47 particles with the screened vortex repulsion K₀(2r) in a periodic 2D cell

47 identical classical particles lie in a periodic cell of area 47, which is a 60° rhombus. They and their images interact by v(r) = K₀(2r). Enclose e₀, the least value of the energy per particle e.

Bounds, including those on the frustration, are rounded outwards (lower ones down, upper ones up). Gaps come from the printed bounds.

The edges are 7.367, 7.367, and the wave exp(2πik·x) with indices (n₁ n₂) has k² = q/40.703, where q = n₁² + n₂² − n₁n₂. Take Ewald's split v = s + w with s = ∫ exp(−τr²) exp(−1/τ) dτ/(2τ) over τ > π, and let a hat denote the Fourier transform. Then e = b + ½ Σ s(r) + ½ Σ m ŵ(k). The first sum is over a particle's partners and images, averaged over particles, and the second over k ≠ 0, with m = |Σ exp(2πik·x)|²/2209. The constant is b = [ŵ(0) − w(0)]/2 = 0.355735. Both sums are nonnegative, so e₀ ≥ 0.3557.

A Bravais lattice fits if its reciprocal basis has integer indices with determinant ±47. The best found are:
basis | q | first three r (partners) | ½ Σ s | ½ Σ m ŵ | e, at most
(7 2) (1 7) | 39, 43 | 0.979 (2), 1.028 (2), 1.339 (2) | 0.00858 | 0.00927 | 0.37359
(4 −3) (5 8) | 37, 49 | 0.953 (2), 1.097 (2), 1.224 (2) | 0.00858 | 0.00927 | 0.37359
(1 6) (8 1) | 31, 57 | 0.873 (2), 1.183 (2), 1.283 (2) | 0.0124 | 0.0136 | 0.3818
(1 5) (10 3) | 21, 79 | 0.718 (2), 1.393 (2), 1.437 (2) | 0.0334 | 0.0373 | 0.4265
The best of 304 numerical descents is lower by 0.00220. A particle's nearest partners average 0.26 at 0.96, 0.26 at 0.98, 0.26 at 1.01, 0.26 at 1.03, 4.34 at 1.05–1.11 and 0.13 at 1.15, and its verified energy gives e₀ ≤ 0.37139.

Following Delsarte and Yudin, move a function g(x) = Σ g_k cos(2πk·x)/47 from the first sum to the second. Both stay nonnegative if g lies below s summed over images and g_k ≥ −ŵ(k), and the bound rises by [g₀ − g(0)]/2. Linear programs find g, and Taylor bounds on boxes prove the inequality. Gaps are relative to the 0.0157 between b and the upper bound. Unused waves have g_k = 0, so their ½ Σ m ŵ is dropped, which is listed for the best trial on the same scale. The relaxed (dual) optimum can give an unused wave an impossible m ≤ −0.002, and the first with k² < 5.5 is named.
q up to | waves | lower bound | gap | dropped | violated | seconds
13 | 54 | 0.3575 | 88% | 51% | m(4 4) = −0.37 | 0.1
27 | 96 | 0.3608 | 67% | 49% | m(6 4) = −0.28 | 0.2
43 | 162 | 0.36240 | 57% | 37% | m(8 7) = −0.066 | 0.1
91 | 336 | 0.36988 | 9.6% | under 0.1% | m(11 7) = −0.18 | 0.3
133 | 498 | 0.37005 | 8.5% | under 0.1% | m(13 11) = −0.027 | 0.9
201 | 744 | 0.37006 | 8.5% | under 0.1% | m(16 12) = −0.066 | 1.2
So 0.37006 ≤ e₀ ≤ 0.37139.

Some waves of the best certificate, with m averaged over those related by symmetry (uncertified; 0 means zero within the solvers' tolerance):
indices | number | q | k | ŵ | ŵ + g_k | m, relaxed | m, trial
(1 1) | 6 | 1 | 0.157 | 0.851 | 0.851 | 0 | 6×10⁻⁶
(2 1) | 6 | 3 | 0.271 | 0.525 | 0.521 | 0 | 9×10⁻⁶
(2 2) | 6 | 4 | 0.313 | 0.426 | 0.421 | 0 | 2×10⁻⁵
(4 3) | 12 | 13 | 0.565 | 0.101 | 0.0895 | 0 | 0.00016
(5 5) | 6 | 25 | 0.784 | 0.0235 | 0.0133 | 0 | 0.00036
(6 3) | 6 | 27 | 0.814 | 0.0188 | 0.00895 | 0 | 0.0022
(6 4) | 12 | 28 | 0.829 | 0.0169 | 0.00745 | 0 | 0.0016
(6 5) | 12 | 31 | 0.873 | 0.0123 | 0.00419 | 0 | 0.0022
(6 6) | 6 | 36 | 0.940 | 0.00730 | 0.0011 | 0 | 0.0069
(7 4) | 12 | 37 | 0.953 | 0.00659 | 0.00059 | 0 | 0.018
(7 5) | 12 | 39 | 0.979 | 0.00539 | 0.00026 | 0 | 0.013
(7 6) | 12 | 43 | 1.028 | 0.00362 | 0 | 0.10 | 0.0085
(8 4) | 6 | 48 | 1.086 | 0.00222 | 0 | 0.61 | 0.85
(7 7) | 6 | 49 | 1.097 | 0.00202 | 0 | 0.17 | 0.0058
(8 5) | 12 | 49 | 1.097 | 0.00202 | 0 | 0.011 | 0.0051
(8 6) | 12 | 52 | 1.130 | 0.00152 | 0.00012 | 0 | 0.0047
(8 7) | 12 | 57 | 1.183 | 0.000947 | 0.00027 | 0 | 0.0042
(9 5) | 12 | 61 | 1.224 | 0.000653 | 0.00070 | 0 | 0.0011
(9 6) | 12 | 63 | 1.244 | 0.000543 | 0.00075 | 0 | 0.0030
(8 8) | 6 | 64 | 1.254 | 0.000495 | 0.00048 | 0 | 0.0040
(9 7) | 12 | 67 | 1.283 | 0.000376 | 0.00070 | 0 | 0.00068
Over all waves, and from unrounded values, the trial's ½ Σ (ŵ + g_k) m is 62% of the gap, with 7% from (4 3), and its pairs' s − g is the rest.

The infinite triangular crystal has e = 0.36994. This cell provably frustrates it, by between 0.00012 and 0.0015 per particle.